The size of the ground state of a Woods–Saxon well, from energies alone

In the continuum in three dimensions, H = −21∇² + V(r), in MeV and fm, with V(r) = −50/(1 + e^((r − 4)/0.5)). Without its wavefunction, bound the ground state's kinetic energy ⟨T⟩, ⟨r²⟩, ⟨1/r⟩, the density at the origin, and the polarizability α, defined by the second-order shift −½αF² under a potential Fz. Each gap is relative to the middle of its interval.

Bounds are rounded outwards (lower ones down, upper ones up), and the least transition energy Δ is rounded down. Gaps and other percentages come from the printed numbers.

Validated node counts give −37.593625 < E < −37.593624 for the ground state, and put the lowest p level above −26.503294. So every dipole transition costs at least Δ = 11.0903. The Thomas–Reiche–Kuhn sum Σ(Eₙ − E)|⟨n|z|0⟩|² = 21 then gives ⟨r²⟩ ≤ 63/Δ ≤ 5.6807 and ⟨T⟩ ≥ 3Δ/4 ≥ 8.3177 (Bertlmann–Martin).

For any f, the ground-state energy E(δ) of H + δf is concave in δ, with slope ⟨f⟩ at 0. So ⟨f⟩ lies between (E(δ) − E)/δ and (E − E(−δ))/δ, which need only lower bounds on E(±δ) and the upper bound on E. A numerical wavefunction was used to choose the size of δ, but any δ gives valid bounds.

For f = T, which changes the mass:
δ | E(δ) above | lower | E(−δ) above | upper | gap
0.1 | −36.7595 | 8.34 | −38.4590 | 8.66 | 3.8%
0.02 | −37.424411 | 8.460 | −37.764083 | 8.523 | 0.74%
0.004 | −37.559683 | 8.485 | −37.627616 | 8.498 | 0.15%

For f = r², H − δf is unbounded below, which gives no upper bound:
δ | E(δ) above | lower
0.2 | −36.4903 | 5.51
0.04 | −37.368737 | 5.622
0.008 | −37.548471 | 5.6441

For f = 1/r:
δ | E(δ) above | lower | E(−δ) above | upper | gap
2 | −36.4798 | 0.556 | −38.7320 | 0.570 | 2.5%
0.4 | −37.368938 | 0.5617 | −37.819289 | 0.5642 | 0.44%
0.08 | −37.548610 | 0.56267 | −37.638679 | 0.56319 | 0.092%

For f = V′ = 100e^(2r − 8)/(1 + e^(2r − 8))²:
δ | E(δ) above | lower | E(−δ) above | upper | gap
0.1 | −37.0680 | 5.25 | −38.1484 | 5.55 | 5.6%
0.02 | −37.486241 | 5.369 | −37.702171 | 5.428 | 1.1%
0.004 | −37.572056 | 5.392 | −37.615241 | 5.405 | 0.24%

From ⟨T⟩ ≤ 8.498, Heisenberg's inequality gives ⟨r²⟩ ≥ 47.25/⟨T⟩ ≥ 5.5601, and its Coulomb version gives ⟨1/r⟩ ≤ √(⟨T⟩/21) ≤ 0.63614. The first is exact for a Gaussian and the second for an exponential. At the uncertified true values, ⟨T⟩ ≈ 8.4916, ⟨r²⟩ ≈ 5.6498 and ⟨1/r⟩ ≈ 0.56293, these two inequalities miss by 1.5% and 13%, while the sum rule misses ⟨r²⟩ by 0.55% and ⟨T⟩ by 2.0%.

Altogether 5.6441 ≤ ⟨r²⟩ ≤ 5.6807. Since α = 2Σ|⟨n|z|0⟩|²/(Eₙ − E), Cauchy–Schwarz with the sum rule gives α ≥ ⟨r²⟩²/94.5 ≥ 0.3370 (Kirkwood), and replacing each denominator by Δ gives α ≤ 2⟨r²⟩/(3Δ) ≤ 0.3415. By Schwinger's identity, |ψ(0)|² = ⟨V′⟩/(84π) is between 0.020432 and 0.020482.

The same steps for other parameters, each with its own small δ:
- V = −50/(1 + e^((r − 2)/0.5)) has Δ = 17.156 and 12.86 ≤ ⟨T⟩ ≤ 14.31, so 3.301 ≤ ⟨r²⟩ ≤ 3.673, which miss the uncertified 3.4150 by 3.3% and 7.6%. Concavity gives ⟨r²⟩ ≥ 3.405, so 0.122 ≤ α ≤ 0.143.
- V = −50/(1 + e^((r − 2)/0.8)) has Δ = 14.19 and 10.64 ≤ ⟨T⟩ ≤ 11.53, so 4.098 ≤ ⟨r²⟩ ≤ 4.44, which miss the uncertified 4.2428 by 3.4% and 4.6%. Concavity gives ⟨r²⟩ ≥ 4.225, so 0.188 ≤ α ≤ 0.209.
- V = −50/(1 + e^((r − 3)/0.5)) has Δ = 15.516 and 11.63 ≤ ⟨T⟩ ≤ 11.72, so 4.031 ≤ ⟨r²⟩ ≤ 4.061, which miss the uncertified 4.0548 by 0.59% and 0.15%. Concavity gives ⟨r²⟩ ≥ 4.047, so 0.173 ≤ α ≤ 0.175.
- V = −50/(1 + e^((r − 3)/0.8)) has Δ = 14.137 and 10.60 ≤ ⟨T⟩ ≤ 10.69, so 4.420 ≤ ⟨r²⟩ ≤ 4.457, which miss the uncertified 4.4436 by 0.53% and 0.30%. Concavity gives ⟨r²⟩ ≥ 4.437, so 0.208 ≤ α ≤ 0.211.